The Neumann gap of a polyomino of 17 squares

· A · · · ·
· B C · · D
E F G H I J
· K L M N ·
O P · Q · ·

With ∂ψ/∂n = 0 on the boundary of these 17 unit squares, the continuum −∇² has λ₁ = 0. Bound λ₂. Where does the comparison with a graph lose?

Bounds are rounded outwards (lower ones down, upper ones up). Widths come from the printed bounds.

Let m be the mean of ψ on a square. Over adjacent pairs, Σ(m − m′)² ≤ ∫|∇ψ|², and the variance within the squares is at most ∫|∇ψ|²/π². Adding the variances between and within them gives 1/λ₂ ≤ 1/a + 1/π², where a is the gap of the squares' graph Laplacian.

Dropping BF, KL, LM and MN leaves a tree. Join every pair of squares by its path. By Cauchy–Schwarz, 17/a is at most the largest total length of the paths through one link.

link | smaller side | sizes | each side's summed distances to it | total length
GH | DHIJMNQ | 7, 10 | 11, 19 | 7×10 + 10×11 + 7×19 = 313
FG | EFKOP | 5, 12 | 7, 25 | 5×12 + 12×7 + 5×25 = 269
HI | DIJN | 4, 13 | 4, 32 | 4×13 + 13×4 + 4×32 = 232
FK | KOP | 3, 14 | 3, 38 | 3×14 + 14×3 + 3×38 = 198
CG | ABC | 3, 14 | 3, 31 | 3×14 + 14×3 + 3×31 = 177
KP | OP | 2, 15 | 1, 52 | 2×15 + 15×1 + 2×52 = 149
IJ | DJ | 2, 15 | 1, 46 | 2×15 + 15×1 + 2×46 = 137
BC | AB | 2, 15 | 1, 45 | 2×15 + 15×1 + 2×45 = 135
HM | MQ | 2, 15 | 1, 37 | 2×15 + 15×1 + 2×37 = 119
OP | O | 1, 16 | 0, 67 | 16 + 67 = 83
DJ | D | 1, 16 | 0, 61 | 16 + 61 = 77
AB | A | 1, 16 | 0, 60 | 16 + 60 = 76
MQ | Q | 1, 16 | 0, 52 | 16 + 52 = 68
IN | N | 1, 16 | 0, 48 | 16 + 48 = 64
EF | E | 1, 16 | 0, 43 | 16 + 43 = 59
GL | L | 1, 16 | 0, 36 | 16 + 36 = 52

So a ≥ 17/313 and λ₂ ≥ 0.0540. The full Laplacian has the diagonal (1, 3, 2, 1, 1, 4, 4, 3, 3, 2, 3, 3, 4, 2, 1, 2, 1). With 0.177 taken off it, the pivots are 0.823, 1.61, 1.20, 0.823, 0.823, 1.66, 1.61, 2.20, 2.37, 0.186, 1.47, −0.371, 13.6, 1.68, 0.823, 0.147, 0.039. Only L's is negative, so a > 0.177 and λ₂ ≥ 0.173. From above, try a bilinear ψ with these corner values:

  · −10 −11   ·   ·   ·   ·
  · −10  −9  −7   ·  24  23
−11 −10  −7  −2   9  20  22
−11 −10  −6   1   9  15  21
−14 −12  −8   3   8  11   ·
−14 −13 −12   7   6   ·   ·

Summed from A to Q, ∫|∇ψ|² = (10 + 34 + 156 + 48 + 6 + 76 + 244 + 564 + 496 + 166 + 120 + 502 + 264 + 168 + 16 + 84 + 66)/6 = 1510/3, ∫ψ² = (3604 + 2932 + 1482 + 17844 + 3972 + 2488 + 562 + 930 + 6562 + 13768 + 2976 + 472 + 1122 + 4242 + 6328 + 4596 + 1320)/36 = 18800/9 and ∫ψ = −9/4. Without its mean, ψ gives λ₂ ≤ 0.241. On triangles of diameter h, Crouzeix–Raviart elements with Liu's correction, and conforming linear ones, give these lower and upper bounds:

h | edges | lower | upper | width/upper | time
1 | 116 | 0.194 | 0.244 | 20% | 7 ms
1/2 | 436 | 0.207 | 0.227 | 8.8% | 10 ms
1/4 | 1688 | 0.2124 | 0.2200 | 3.5% | 30 ms
1/8 | 6640 | 0.2146 | 0.2177 | 1.4% | 0.3 s (also bounding λ₃ to λ₆)

Test each step on an accurate normalized trial state, of energy 0.2161 (uncertified). Its Σ(m − m′)² is 0.179, which is 83% of that energy. Its means carry 98.4% of the norm, and their Rayleigh quotient on the graph is 0.182, against a ≈ 0.178. The largest jumps in m are 0.18 at HI, 0.17 at GH, 0.16 at LM and 0.15 at IJ.